Three lower bounds compared for a quadratic-plus-quartic potential in two dimensions

(a) A particle in two dimensions has H = −∇² + V with V = r⁴/20 + r²/4 (ħ²/2m = 1). E₀ is its lowest energy. Bound E₀ by a solvable potential, by a factorization and by Temple's inequality.
(b) As in (a), with V = r⁴ + r²/4.

Bounds are rounded outwards (lower ones down, upper ones up), and energy variances are rounded up. Gaps, percentages and ratios of misses come from the rounded numbers as printed.

(a) The ground state has no node, so work among radial states. Here ∇²ψ = ψ″ + ψ′/r, with weight r.

The harmonic potential V₀ = 4r²/9 has levels eₙ = (2/3)(4n + 2). Since
  V − V₀ + 1/5 = r⁴/20 − 7r²/36 + 1/5 = (1/20)(r² − 2)² + r²/180 ≥ 0
min–max gives E₀ ≥ 4/3 − 1/5 = 17/15.

For real W(r), integrating ‖ψ′ + Wψ‖² by parts gives H = A†A + U, with A = d/dr + W and U = V + div W − W², where div W = W′ + W/r (it is enough to treat ψ that vanish near r = 0). As A†A ≥ 0, E₀ ≥ inf U, and a number lies under U if the difference can be written with no negative term. With W = kr² + br + a, U = (1/20 − k²)r⁴ − 2bkr³ + (−2ak − b² + 1/4)r² + (3k − 2ab)r + 2b − a² + a/r, and inf U is largest near a = 0.0339, b = 0.531 and k = 0.0966. For W = r²/10 + 21r/40 + 3/80,
  div W = 3r/10 + 21/20 + 3/(80r) and W² = r⁴/100 + 21r³/200 + 453r²/1600 + 63r/1600 + 9/6400
  U = r⁴/25 − 21r³/200 − 53r²/1600 + 417r/1600 + 6711/6400 + 3/(80r)
  r(U − 1971/1600) = r⁵/25 − 21r⁴/200 − 53r³/1600 + 417r²/1600 − 1173r/6400 + 3/80 = (r − 5/3)²[(1/25)r(r − 1/2)² + (41/600)(r − 7/16)² + 323/768000] + 529r²/216000 + r/34560 ≥ 0
so E₀ ≥ 1971/1600 > 1.23187.

Let E₁ be the next level in this sector. The harmonic potential V₀ = 9r²/16 has levels eₙ = (3/4)(4n + 2). Since
  V − V₀ + 1/2 = r⁴/20 − 5r²/16 + 1/2 = (1/20)(r² − 25/8)² + 3/256 ≥ 0
min–max gives E₁ ≥ 9/2 − 1/2 = 4. If E₁ ≥ ρ, then (H − E₀)(H − ρ) ≥ 0, so a state of mean energy η < ρ and variance σ² gives Temple's bounds η − σ²/(ρ − η) ≤ E₀ ≤ η.

For ψ = (1 + r²/5)φ with φ = e^(−r²/2), (H − 1)ψ = (r⁶/100 − r⁴/10 + r²/4 + 1/5)φ. Averaging over the normalized φ², ⟨rⁿ⁺²⟩/⟨rⁿ⟩ = (n + 2)/2, so ⟨r²⟩ = 1, ⟨r⁴⟩ = 2, ⟨r⁶⟩ = 6, ⟨r⁸⟩ = 24, ⟨r¹⁰⟩ = 120 and ⟨r¹²⟩ = 720. Then
  ‖ψ‖² = ⟨r⁴/25 + 2r²/5 + 1⟩ = 2/25 + 2/5 + 1 = 37/25
  (ψ, (H − 1)ψ) = ⟨r⁸/500 − r⁶/100 − r⁴/20 + 29r²/100 + 1/5⟩ = 6/125 − 3/50 − 1/10 + 29/100 + 1/5 = 189/500
  ‖(H − 1)ψ‖² = ⟨r¹²/10000 − r¹⁰/500 + 3r⁸/200 − 23r⁶/500 + 9r⁴/400 + r²/10 + 1/25⟩ = 9/125 − 6/25 + 9/25 − 69/250 + 9/200 + 1/10 + 1/25 = 101/1000
so η = 1 + (189/500)/(37/25) = 929/740 and σ² = (101/1000)/(37/25) − (189/740)² < 0.00302. Thus E₀ ≥ 929/740 − 0.00302/(4 − 929/740) > 1.25430.

So 1.25430 ≤ E₀ ≤ 1.25541, a gap of 0.088% of the zero-point energy. Numerically (uncertified) E₀ ≈ 1.255028. On the same scale the lower bounds 1.13333, 1.23187 and 1.25430 miss it by 9.7%, 1.8% and 0.058%, and the upper by 0.030%. Here Temple's inequality comes 0.023158/0.000728 ≈ 32 times closer than the factorization.

(b) The harmonic potential V₀ = 16r²/9 has levels eₙ = (4/3)(4n + 2). Since
  V − V₀ + 5/8 = r⁴ − 55r²/36 + 5/8 = (r² − 55/72)² + 215/5184 ≥ 0
min–max gives E₀ ≥ 8/3 − 5/8 = 49/24.

With W = kr² + br + a, U = (1 − k²)r⁴ − 2bkr³ + (−2ak − b² + 1/4)r² + (3k − 2ab)r + 2b − a² + a/r, and inf U is largest near a = 0.0895, b = 0.877 and k = 0.576. For W = 3r²/5 + 21r/25 + 11/100,
  div W = 9r/5 + 42/25 + 11/(100r) and W² = 9r⁴/25 + 126r³/125 + 1047r²/1250 + 231r/1250 + 121/10000
  U = 16r⁴/25 − 126r³/125 − 1469r²/2500 + 2019r/1250 + 16679/10000 + 11/(100r)
  r(U − 29/12) = 16r⁵/25 − 126r⁴/125 − 1469r³/2500 + 2019r²/1250 − 22463r/30000 + 11/100 = (r − 9/8)²[(r − 1/3)²(16r/25 + 176/225) + 1264r²/16875 + 6044r/455625] + 26r⁴/16875 + 293r³/36450 ≥ 0
so E₀ ≥ 29/12 > 2.4166.

The harmonic potential V₀ = 4r² has levels eₙ = 2(4n + 2). Since
  V − V₀ + 225/64 = r⁴ − 15r²/4 + 225/64 = (r² − 15/8)² ≥ 0
min–max gives E₁ ≥ 12 − 225/64 = 543/64 > 25/3.

For ψ = (1 + 3r²/4)φ with φ = e^(−5r²/4), (H − 3)ψ = (3r⁶/4 − 7r⁴/2 + 3r² − 1)φ. Averaging over the normalized φ², ⟨rⁿ⁺²⟩/⟨rⁿ⟩ = (n + 2)/5, so ⟨r²⟩ = 2/5, ⟨r⁴⟩ = 8/25, ⟨r⁶⟩ = 48/125, ⟨r⁸⟩ = 384/625, ⟨r¹⁰⟩ = 768/625 and ⟨r¹²⟩ = 9216/3125. Then
  ‖ψ‖² = ⟨9r⁴/16 + 3r²/2 + 1⟩ = 9/50 + 3/5 + 1 = 89/50
  (ψ, (H − 3)ψ) = ⟨9r⁸/16 − 15r⁶/8 − 5r⁴/4 + 9r²/4 − 1⟩ = 216/625 − 18/25 − 2/5 + 9/10 − 1 = −1093/1250
  ‖(H − 3)ψ‖² = ⟨9r¹²/16 − 21r¹⁰/4 + 67r⁸/4 − 45r⁶/2 + 16r⁴ − 6r² + 1⟩ = 5184/3125 − 4032/625 + 6432/625 − 216/25 + 128/25 − 12/5 + 1 = 1809/3125
so η = 3 + (−1093/1250)/(89/50) = 5582/2225 and σ² = (1809/3125)/(89/50) − (1093/2225)² < 0.084. Thus E₀ ≥ 5582/2225 − 0.084/(25/3 − 5582/2225) > 2.4943.

So 2.4943 ≤ E₀ ≤ 2.5088, a gap of 0.58% of the zero-point energy. Numerically (uncertified) E₀ ≈ 2.50470. On the same scale the lower bounds 2.0416, 2.4166 and 2.4943 miss it by 18%, 3.5% and 0.42%, and the upper by 0.16%. Here Temple's inequality comes 0.0881/0.0104 ≈ 8.5 times closer than the factorization.